Interpolating in the repulsion: masses 3/2, 1 and ∞ and charges −1, −0.8 and 4/3

In the 3D continuum (ħ = 1), three particles with masses 3/2, 1 and ∞ and charges −1, −0.8 and 4/3 have
H = p₁²/3 + p₂²/2 + 0.8/r₁₂ − 4/(3r₁₃) − 16/(15r₂₃).
E is the bottom of the spectrum, with particle 3 fixed.

Final and intermediate bounds are rounded outwards (lower ones down, upper ones up), with their coefficients rounded in the safe direction. Gaps come from the printed bounds.

1. Bazley's bound. Without 0.8/r₁₂ the ground state is exp(−2r₁₃ − 16r₂₃/15), at −4/3 − 128/225 = −428/225, and the next level is 32/75 higher. That alone gives E ≥ −1.9023. The bare ground state has ⟨r₁₂⟩ = 3/4 + 3/(32/15) − (3·2² + 7·2·(16/15) + 3·(16/15)²)/(2·(46/15)³) ≤ 1.631, so by Cauchy–Schwarz 0.8/r₁₂ is at least 0.8/1.631 times its projector. That lifts this one state and leaves the next level where it is.
E ≥ −428/225 + min(0.8/1.631, 32/75) = −332/225 ≥ −1.4756. Let E(c) be the energy with c/r₁₂ as the repulsion. The same value −332/225 already bounds E(0.696), since (32/75)·1.631 ≤ 0.696, so the rest of the repulsion has gone unused.

2. A coupling at which nothing binds. Below the threshold, the deeper atom's energy, E(c) would be an eigenvalue (HVZ theorem), with an eigenfunction ψ. Following Lieb, take the inner product of its equation with r₁₃ψ. The p₁² term is positive by Hardy's inequality, particle 2's atom minus E(c) is positive, and particle 1's attraction gives minus its coupling. Adding the same for r₂₃ψ, c⟨(r₁₃ + r₂₃)/r₁₂⟩ is less than the sum of the attractive couplings, and it is at least c by the triangle inequality. At c = 4/3 + 16/15 = 2.4 no eigenvalue can lie below the threshold, so E(2.4) = −4/3.

3. Chords. E(c) is an infimum of linear functions, so it lies above its chords. More is true: after the best dilation a state has √(−⟨H⟩) = (net attraction)/(2√(kinetic energy)), which is linear in c, so their supremum √(−E) is convex and lies below its chords.
On the chord from c = 0 to 2.4, E = E(0.8) gives the far end the weight 0.8/2.4 = 1/3:
E ≥ −(2/3)·(428/225) − (1/3)·(4/3) = −1156/675 ≥ −1.7126,
E ≥ −((2/3)·√(428/225) + (1/3)·√(4/3))² ≥ −1.7014.
On the chord from c = 0.696 to 2.4, E = E(0.8) gives the far end the weight (0.8 − 0.696)/(2.4 − 0.696) = 13/213:
E ≥ −(200/213)·(332/225) − (13/213)·(4/3) = −2812/1917 ≥ −1.4669,
E ≥ −((200/213)·√(332/225) + (13/213)·√(4/3))² ≥ −1.4667.

4. A trial state. Any state's mean energy bounds E from above. Put r₁₂ = x + y, r₁₃ = x + z, r₂₃ = y + z, with volume r₁₂r₁₃r₂₃ dx dy dz. For the weight exp(−αx − βy − γz), let Π = αβγ. In units of 1/Π³, the overlap (the integral of 1) is 2(α + β + γ)(αβ + αγ + βγ) − 4Π, and the integral of 1/r₁₂ is 2α²β² + (α + β + γ)Π. By parts, ψ = e^(−F) has ⟨p²⟩ = ⟨∇²F⟩/2. Between two exponentials with exponents a, b and a′, b′ at a particle, its p² gives (a + b)(a′ + b′) − (ab′ + a′b)(1 − cos θ), with θ the angle there, and the integral of 1 − cos θ₁ is 4α²(β + γ). Take ψ = φ + 2χ/3, with φ = exp(−6r₁₃ − r₂₃) and χ = exp(2r₁₂ − 6r₁₃ − 5r₂₃).
φ² has (α, β, γ) = (12, 2, 14), Π = 336 and overlap 2·28·220 − 4·336 = 10976. 1/r₁₂ gives 2·24² + 9408 = 10560, 1/r₁₃ gives 2·168² + 9408 = 65856 and 1/r₂₃ gives 2·28² + 9408 = 10976.
Then p₁² gives 6·65856 = 395136 and p₂² gives 10976. The kinetic energy is (1/3)·395136 + (1/2)·10976 = 137200 and the net attraction is −0.8·10560 + (4/3)·65856 + (16/15)·10976 = 1366016/15.
φχ has (α, β, γ) = (10, 4, 18), Π = 720 and overlap 2·32·292 − 4·720 = 15808. 1/r₁₂ gives 2·40² + 23040 = 26240, 1/r₁₃ gives 2·180² + 23040 = 87840 and 1/r₂₃ gives 2·72² + 23040 = 33408. The three 1 − cos θ give 8800, 1792 and 18144.
Then p₁² gives 24·15808 + 12·8800 = 484992 and p₂² gives 3·15808 + 2·1792 = 51008. The kinetic energy is (1/3)·484992 + (1/2)·51008 = 187168 and the net attraction is −0.8·26240 + (4/3)·87840 + (16/15)·33408 = 131763.2.
χ² has (α, β, γ) = (8, 6, 22), Π = 1056 and overlap 2·36·356 − 4·1056 = 21408. 1/r₁₂ gives 2·48² + 38016 = 42624, 1/r₁₃ gives 2·176² + 38016 = 99968 and 1/r₂₃ gives 2·132² + 38016 = 72864.
Then p₁² gives −2·42624 + 6·99968 = 514560 and p₂² gives −2·42624 + 5·72864 = 279072. The kinetic energy is (1/3)·514560 + (1/2)·279072 = 311056 and the net attraction is −0.8·42624 + (4/3)·99968 + (16/15)·72864 = 2653696/15.
Relative to φ², the other two have the weights (4/3)·(7/15)³ ≈ 0.1355062 and (4/9)·(7/22)³ ≈ 0.01431672. The sums are about 13424.57 for the norm, 167015.7 for the kinetic energy and 111455.3 for the attraction.
Multiplying the exponents by λ gives ⟨H⟩ ≤ 12.4411λ² − 8.30233λ. At λ ≈ 0.3337, E ≤ −8.30233²/(4·12.4411) ≤ −1.3851.

Result: −1.4667 ≤ E ≤ −1.3851. Relative to the threshold's magnitude, 4/3, the gaps are 38.8% (no repulsion), 6.8% (Bazley), 24.6% (chord from 0), 23.7% (its square-root form), 6.1% (chord from 0.696) and 6.1% (square-root chord from 0.696). A large basis gives −1.3863 (uncertified), 0.0804 above the lower bound and 0.0012 below the upper. The last particle's binding energy is between 0.0517 and 0.1334.

Second case. Three particles with masses 3/2, 1 and ∞ and charges −1, −1.1 and 4/3 have
H = p₁²/3 + p₂²/2 + 1.1/r₁₂ − 4/(3r₁₃) − 22/(15r₂₃).

1. Bazley's bound. Without 1.1/r₁₂ the ground state is exp(−2r₁₃ − 22r₂₃/15), at −4/3 − 242/225 = −542/225, and the next level is 121/150 higher. That alone gives E ≥ −2.4089. The bare ground state has ⟨r₁₂⟩ = 3/4 + 3/(44/15) − (3·2² + 7·2·(22/15) + 3·(22/15)²)/(2·(52/15)³) ≤ 1.305, so by Cauchy–Schwarz 1.1/r₁₂ is at least 1.1/1.305 times its projector.
E ≥ −542/225 + min(1.1/1.305, 121/150) = −721/450 ≥ −1.6023. The same value −721/450 already bounds E(1.06), since (121/150)·1.305 ≤ 1.06, so the rest of the repulsion has gone unused.

2. A coupling at which nothing binds. At c = 4/3 + 22/15 = 2.8 no eigenvalue can lie below the threshold, so E(2.8) = −4/3.

3. Chords.
On the chord from c = 0 to 2.8, E = E(1.1) gives the far end the weight 1.1/2.8 = 11/28:
E ≥ −(17/28)·(542/225) − (11/28)·(4/3) = −6257/3150 ≥ −1.9864,
E ≥ −((17/28)·√(542/225) + (11/28)·√(4/3))² ≥ −1.9487.
On the chord from c = 1.06 to 2.8, E = E(1.1) gives the far end the weight (1.1 − 1.06)/(2.8 − 1.06) = 2/87:
E ≥ −(85/87)·(721/450) − (2/87)·(4/3) ≥ −1.5961,
E ≥ −((85/87)·√(721/450) + (2/87)·√(4/3))² ≥ −1.5958.

4. A trial state. Take ψ = φ + 2χ/3, with φ = exp(2r₁₂ − 7r₁₃ − 7r₂₃) and χ = exp(−9r₁₃ − 2r₂₃).
φ² has (α, β, γ) = (10, 10, 28), Π = 2800 and overlap 2·48·660 − 4·2800 = 52160. 1/r₁₂ gives 2·100² + 134400 = 154400, 1/r₁₃ gives 2·280² + 134400 = 291200 and 1/r₂₃ gives 2·280² + 134400 = 291200.
Then p₁² gives −2·154400 + 7·291200 = 1729600 and p₂² gives −2·154400 + 7·291200 = 1729600. The kinetic energy is (1/3)·1729600 + (1/2)·1729600 = 4324000/3 and the net attraction is −1.1·154400 + (4/3)·291200 + (22/15)·291200 = 645520.
φχ has (α, β, γ) = (14, 7, 25), Π = 2450 and overlap 2·46·623 − 4·2450 = 47516. 1/r₁₂ gives 2·98² + 112700 = 131908, 1/r₁₃ gives 2·350² + 112700 = 357700 and 1/r₂₃ gives 2·175² + 112700 = 173950. The three 1 − cos θ give 25088, 7644 and 52500.
Then p₁² gives 45·47516 + 18·25088 = 2589804 and p₂² gives 10·47516 + 4·7644 = 505736. The kinetic energy is (1/3)·2589804 + (1/2)·505736 = 1116136 and the net attraction is −1.1·131908 + (4/3)·357700 + (22/15)·173950 = 586961.2.
χ² has (α, β, γ) = (18, 4, 22), Π = 1584 and overlap 2·44·556 − 4·1584 = 42592. 1/r₁₂ gives 2·72² + 69696 = 80064, 1/r₁₃ gives 2·396² + 69696 = 383328 and 1/r₂₃ gives 2·88² + 69696 = 85184.
Then p₁² gives 9·383328 = 3449952 and p₂² gives 2·85184 = 170368. The kinetic energy is (1/3)·3449952 + (1/2)·170368 = 1235168 and the net attraction is −1.1·80064 + (4/3)·383328 + (22/15)·85184 = 8219552/15.
Relative to φ², the other two have the weights (4/3)·(8/7)³ ≈ 1.990282 and (4/9)·(175/99)³ ≈ 2.454856. The sums are about 251287.5 for the norm, 6694918 for the kinetic energy and 3158926 for the attraction.
Multiplying the exponents by λ gives ⟨H⟩ ≤ 26.6425λ² − 12.5709λ. At λ ≈ 0.2359, E ≤ −12.5709²/(4·26.6425) ≤ −1.4828.

Result: −1.5958 ≤ E ≤ −1.4828. Relative to the threshold's magnitude, 4/3, the gaps are 69.5% (no repulsion), 9.0% (Bazley), 37.8% (chord from 0), 34.9% (its square-root form), 8.5% (chord from 1.06) and 8.5% (square-root chord from 1.06). A large basis gives −1.4888 (uncertified). The last particle's binding energy is between 0.1494 and 0.2625.